A particle in a polyomino of 18 squares

· · A B C · ·
· D · E F G ·
H I J K L M N
O · · P · Q ·
· · · · · R ·

A to R are unit squares. Bound the lowest eigenvalue λ of the continuum −∇² in the lettered region, with ψ = 0 on its walls. How much does λ rise when one square is removed?

Bounds, including those on each rise, are rounded outwards (lower ones down, upper ones up). Gaps and rises come from the printed bounds.

Enlarging the region lowers λ, so the enclosing 7×5 box gives λ ≥ π²(1/49 + 1/25) ≥ 0.5962. Rounding it into a disc of the same area 18 also lowers it (Faber–Krahn), so λ ≥ 2.4048²π/18 ≥ 1.009. Along a wall-to-wall chord of length ℓ, the kinetic energy is at least π²/ℓ² per unit probability. Summed over the axis-parallel chords through a point, 1/ℓ² is 1/49 + 1/16 = 65/784 in K and M; 1/49 + 1/9 = 58/441 in L; 1/16 + 1/9 = 25/144 in B, E and G; 1/9 + 1/9 = 2/9 in C and F; 1/49 + 1/4 = 53/196 in H and I; 1/49 + 1 = 50/49 in J and N; and no less in A, D, O, P, Q and R. So λ ≥ 65π²/784 ≥ 0.8182.

The inscribed 2×3 rectangle BCEFKL gives λ ≤ 13π²/36 ≤ 3.565. A better trial state mixes the normalized ground states of four rectangles, each extended by zero: u₁ on BCEFKL (2×3, level 3.565), u₂ on EFGKLM (3×2, level 3.565), u₃ on HIJKLMN (7×1, level 10.08) and u₄ on BEKP (1×4, level 10.49). Where they overlap, (∫uᵢuⱼ, ∫∇uᵢ·∇uⱼ) is (0.656, 1.44) for u₁u₂; (0.233, 0.303) for u₁u₃; (0.534, 1.65) for u₁u₄; (0.431, 1.16) for u₂u₃; (0.303, 0.521) for u₂u₄; (0.277, 0.228) for u₃u₄. These are rounded to the safe side, and ψ = 10u₁ + 10u₂ + u₃ + u₄ has ∫ψ² ≥ 363.774 and ∫|∇ψ|² ≤ 1094.706, so λ ≤ 3.010.

Hersch's method gives each shared edge its own number p, and adds p∫ψ² over that edge to the energy on one side and −p∫ψ² on the other, which changes nothing in total. Each square then separates into intervals with these Robin coefficients at their ends (∞ at walls), and λ is at least the lowest square's level. The table gives each interval's two coefficients and its ground state, with rounded constants and coordinates measured within the square, and adds up the exact levels, each rounded down.

square | x ends: ground state | y ends: ground state | level ≥
A | (∞, −2.77): sinh(2.75x) | (∞, ∞): sin(πy) | −7.548 + 9.869 = 2.321
B | (2.77, −0.32): sin(0.915x + 0.32) | (−0.45, ∞): sin(1.22(1−y)) | 0.837 + 1.479 = 2.316
C | (0.32, ∞): sin(1.75(1−x)) | (−1.24, ∞): sinh(0.869(1−y)) | 3.067 − 0.756 = 2.311
D | (∞, ∞): sin(πx) | (−2.77, ∞): sinh(2.75(1−y)) | 9.869 − 7.548 = 2.321
E | (∞, −0.32): sin(1.34x) | (0.12, 0.45): cos(0.722y − 0.16) | 1.783 + 0.521 = 2.304
F | (0.32, 1.04): cos(1.07x − 0.29) | (0.26, 1.24): cos(1.09y − 0.23) | 1.134 + 1.180 = 2.314
G | (−1.04, ∞): sinh(0.348(1−x)) | (−0.01, ∞): sin(1.56(1−y)) | −0.121 + 2.447 = 2.326
H | (∞, −1.97): sinh(1.88x) | (2.77, ∞): sin(2.42(1−y)) | −3.536 + 5.870 = 2.334
I | (1.97, −1.89): sinh(1.89x + 1.9) | (∞, 2.77): sin(2.42y) | −3.566 + 5.870 = 2.304
J | (1.89, −2.74): cosh(2.74x + 0.85) | (∞, ∞): sin(πy) | −7.531 + 9.869 = 2.338
K | (2.74, −0.15): sin(1.06x + 0.37) | (2.77, −0.12): sin(1.09y + 0.37) | 1.125 + 1.181 = 2.306
L | (0.15, 0.27): cos(0.634x − 0.23) | (∞, −0.26): sin(1.39y) | 0.402 + 1.918 = 2.320
M | (−0.27, 2.77): sin(0.963(1−x) + 0.33) | (2.75, 0.01): sin(1.18y + 0.40) | 0.927 + 1.381 = 2.308
N | (−2.77, ∞): sinh(2.75(1−x)) | (∞, ∞): sin(πy) | −7.548 + 9.869 = 2.321
O | (∞, ∞): sin(πx) | (∞, −2.77): sinh(2.75y) | 9.869 − 7.548 = 2.321
P | (∞, ∞): sin(πx) | (∞, −2.77): sinh(2.75y) | 9.869 − 7.548 = 2.321
Q | (∞, ∞): sin(πx) | (2.77, −2.75): sinh(2.75y + 2.8) | 9.869 − 7.563 = 2.306
R | (∞, ∞): sin(πx) | (∞, −2.77): sinh(2.75y) | 9.869 − 7.548 = 2.321

Hence λ ≥ 2.304, set by E and I. Subdividing tightens this. Each row below uses the optimal p on its grid for the lower bound, and Rayleigh–Ritz with piecewise biquadratic functions for the upper one. Graded parts grow as 1:3:5:… from both ends.

parts per side | numbers p | functions | lower | upper | gap/upper | time
1 | 20 | 41 | 2.314 | 2.578 | 10% | 8 ms
2 equal | 112 | 225 | 2.397 | 2.548 | 5.9% | 30 ms
4 equal | 512 | 1025 | 2.463 | 2.535 | 2.8% | 0.1 s
8 equal | 2176 | 4353 | 2.498 | 2.530 | 1.3% | 0.2 s
8 graded | 2176 | 4353 | 2.511 | 2.527 | 0.63% | 0.2 s
16 graded | 8960 | 17921 | 2.5218 | 2.5264 | 0.18% | 1.0 s

The certificate's 2.304 closes 85% of the gap between Faber–Krahn's 1.009 and the upper bound 2.5264.

Removing a square can only raise λ. The same method encloses the new level, here for seven of the squares, favouring the well-occupied ones, beside the (uncertified) probability that each held before. Rises are measured from [2.5218, 2.5264].

removed | probability | lower | upper | rise
B, which cuts off A | 4.6% | 2.981 | 2.993 | 17% to 19%
E | 17% | 3.991 | 4.008 | 57% to 59%
F | 33% | 6.326 | 6.366 | 150% to 153%
G | 5.9% | 3.214 | 3.223 | 27% to 28%
K, which cuts off P and DHIJO | 9.7% | 3.482 | 3.500 | 37% to 39%
L | 18% | 4.262 | 4.275 | 68% to 70%
P | 0.2% | 2.580 | 2.587 | 2.1% to 2.6%